The order of the low levels of LiHeH₂⁵⁺ (line with spacings R, 2R/3 and R, R = 1.25 bohr)

Two electrons move in the continuum around fixed nuclei: H(1), Li, He and H(2) lie on a line in that order, with spacings R, 2R/3 and R, where R = 1.25. In atomic units Ĥ = h₁ + h₂ + 1/r₁₂, with h = −∇²/2 − 1/r_H(1) − 3/r_Li − 2/r_He − 1/r_H(2). Energies omit the nuclear repulsion, 6/0.8333 + 2/1.25 + 3/1.25 + 2/2.0833 + 3/2.0833 + 1/3.3333 ≈ 13.900. The point group is C∞v, of whose rotations about the z axis only multiples of 45° are used to sort the states. Levels are numbered 1¹Σ⁺, 2¹Σ⁺, … in each sector. How much of their order can be proved?

Bounds are rounded outwards (lower ones down, upper ones up). Gaps come from the printed numbers.

The states of h below −1.69 are counted by the eigenvalues above 1 of its Birman–Schwinger kernel. Expanding that in 1540 Sturmians, with a bound on the rest, shows that eigenvalue number 16 is at most 0.968, so there are only 15: 7×σ + 3×π + δ. Gaussian orbitals |i⟩ approximate those, and 3×π + 5×σ + δ more allow for correlation. Bounds on their residuals prove h ≥ Σ eᵢ|i⟩⟨i| − 1.69(1 − P), where P projects on all 28. These are the main ones used below, with their radius about the centre of charge, their mean inverse distance from each kind of centre (which shows where they sit) and their e:

orbital | √⟨r²⟩ | ⟨1/r_H(1)⟩ | ⟨1/r_Li⟩ | ⟨1/r_He⟩ | ⟨1/r_H(2)⟩ | e
1σ | 0.610 | 0.72 | 2.85 | 1.51 | 0.53 | −8.363
2σ | 0.943 | 0.62 | 1.42 | 2.00 | 0.78 | −5.425
1π | 1.23 | 0.58 | 1.03 | 0.94 | 0.52 | −3.763
3σ | 1.65 | 1.14 | 0.96 | 0.69 | 0.57 | −3.675
4σ | 1.9 | 0.49 | 0.77 | 0.86 | 1.21 | −2.975
5σ | 1.8 | 0.74 | 0.70 | 0.79 | 0.46 | −2.746
2π | 1.9 | 0.56 | 0.65 | 0.67 | 0.56 | −2.479

Without repulsion a configuration has its bare energy, the sum of its e. A state with an electron outside P is only known to lie above −8.363 − 1.69 = −10.053, a ceiling on every bound from these orbitals. Bazley's projection restores part of the repulsion: by Cauchy–Schwarz, 1/r₁₂ is at least the operator that is (Q r₁₂ Q)⁻¹ on a set Q of configurations and 0 elsewhere, so that replacement lowers every level. Here Q holds all 784 products, and the true Ĥ in the same space gives upper bounds (16 s). Each gap is relative to the level's distance below the one-electron ion at −8.361.

level | leading configuration (uncertified) | its bare energy | lower | upper | gap
1¹Σ⁺ | (1σ)² 97% | −8.363 − 8.363 = −16.726 | −15.140 | −15.020 | 1.8%
1³Σ⁺ | 1σ 2σ 99% | −8.363 − 5.425 = −13.788 | −12.867 | −12.846 | 0.47%
2¹Σ⁺ | 1σ 2σ 94% | −8.363 − 5.425 = −13.788 | −12.505 | −12.407 | 2.4%
2³Σ⁺ | 1σ 3σ 98% | −8.363 − 3.675 = −12.038 | −11.345 | −11.329 | 0.54%
1³Π | 1σ 1π 98% | −8.363 − 3.763 = −12.126 | −11.288 | −11.271 | 0.58%
3¹Σ⁺ | 1σ 3σ 94% | −8.363 − 3.675 = −12.038 | −11.249 | −11.204 | 1.6%
1¹Π | 1σ 1π 95% | −8.363 − 3.763 = −12.126 | −11.173 | −11.132 | 1.5%
3³Σ⁺ | 1σ 4σ 98% | −8.363 − 2.975 = −11.338 | −10.753 | −10.720 | 1.4%
4¹Σ⁺ | 1σ 4σ 92% | −8.363 − 2.975 = −11.338 | −10.663 | −10.568 | 4.3%
4³Σ⁺ | 1σ 5σ 98% | −8.363 − 2.746 = −11.109 | −10.483 | −10.451 | 1.5%
5¹Σ⁺ | 1σ 5σ 96% | −8.363 − 2.746 = −11.109 | −10.473 | −10.437 | 1.7%
2³Π | 1σ 2π 99% | −8.363 − 2.479 = −10.842 | −10.256 | −10.224 | 1.7%
2¹Π | 1σ 2π 98% | −8.363 − 2.479 = −10.842 | −10.248 | −10.211 | 2.0%

The same calculation puts every other level at −10.053 or above, so exactly 5·1 + 2·2 + 4·3 + 2·6 = 33 states lie lower, counting each level's spin and spatial degeneracy. The proved order is 1¹Σ⁺ < 1³Σ⁺ < 2¹Σ⁺ < 2³Σ⁺ < 1³Π < 3¹Σ⁺ < 1¹Π < 3³Σ⁺ < 4¹Σ⁺ < {4³Σ⁺, 5¹Σ⁺} < {2³Π, 2¹Π}, with overlapping enclosures in braces. Repulsion puts 3¹Σ⁺ below 1¹Π, although 1σ 3σ starts 0.088 above 1σ 1π.

Separate Temple–Lehmann bounds with correlated Gaussians narrow 1¹Σ⁺ to [−15.0286036, −15.0285716], 1³Σ⁺ to [−12.847866, −12.847724], 2¹Σ⁺ to [−12.41840, −12.41739] and 1³Π to [−11.274368, −11.273779].

Where one configuration makes up at least half of both a triplet and a singlet of the same symmetry, the best of these enclosures test Hund's rule. The means are those of the pure configuration in each spin:

configuration | levels | ⟨r₁₂⟩ | ⟨1/r₁₂⟩ | singlet − triplet | lower level
1σ 2σ | 1³Σ⁺, 2¹Σ⁺ | 1.20, 0.933 | 0.965, 1.50 | [0.429324, 0.430476] | triplet
1σ 3σ | 2³Σ⁺, 3¹Σ⁺ | 1.59, 1.55 | 0.731, 0.895 | [0.080, 0.141] | triplet
1σ 1π | 1³Π, 1¹Π | 1.32, 1.19 | 0.890, 1.09 | [0.100779, 0.142368] | triplet
1σ 4σ | 3³Σ⁺, 4¹Σ⁺ | 1.97, 1.95 | 0.615, 0.736 | [0.057, 0.185] | triplet
1σ 5σ | 4³Σ⁺, 5¹Σ⁺ | 1.74, 1.73 | 0.672, 0.714 | [−0.022, 0.046] | undecided
1σ 2π | 2³Π, 2¹Π | 1.85, 1.84 | 0.635, 0.661 | [−0.024, 0.045] | undecided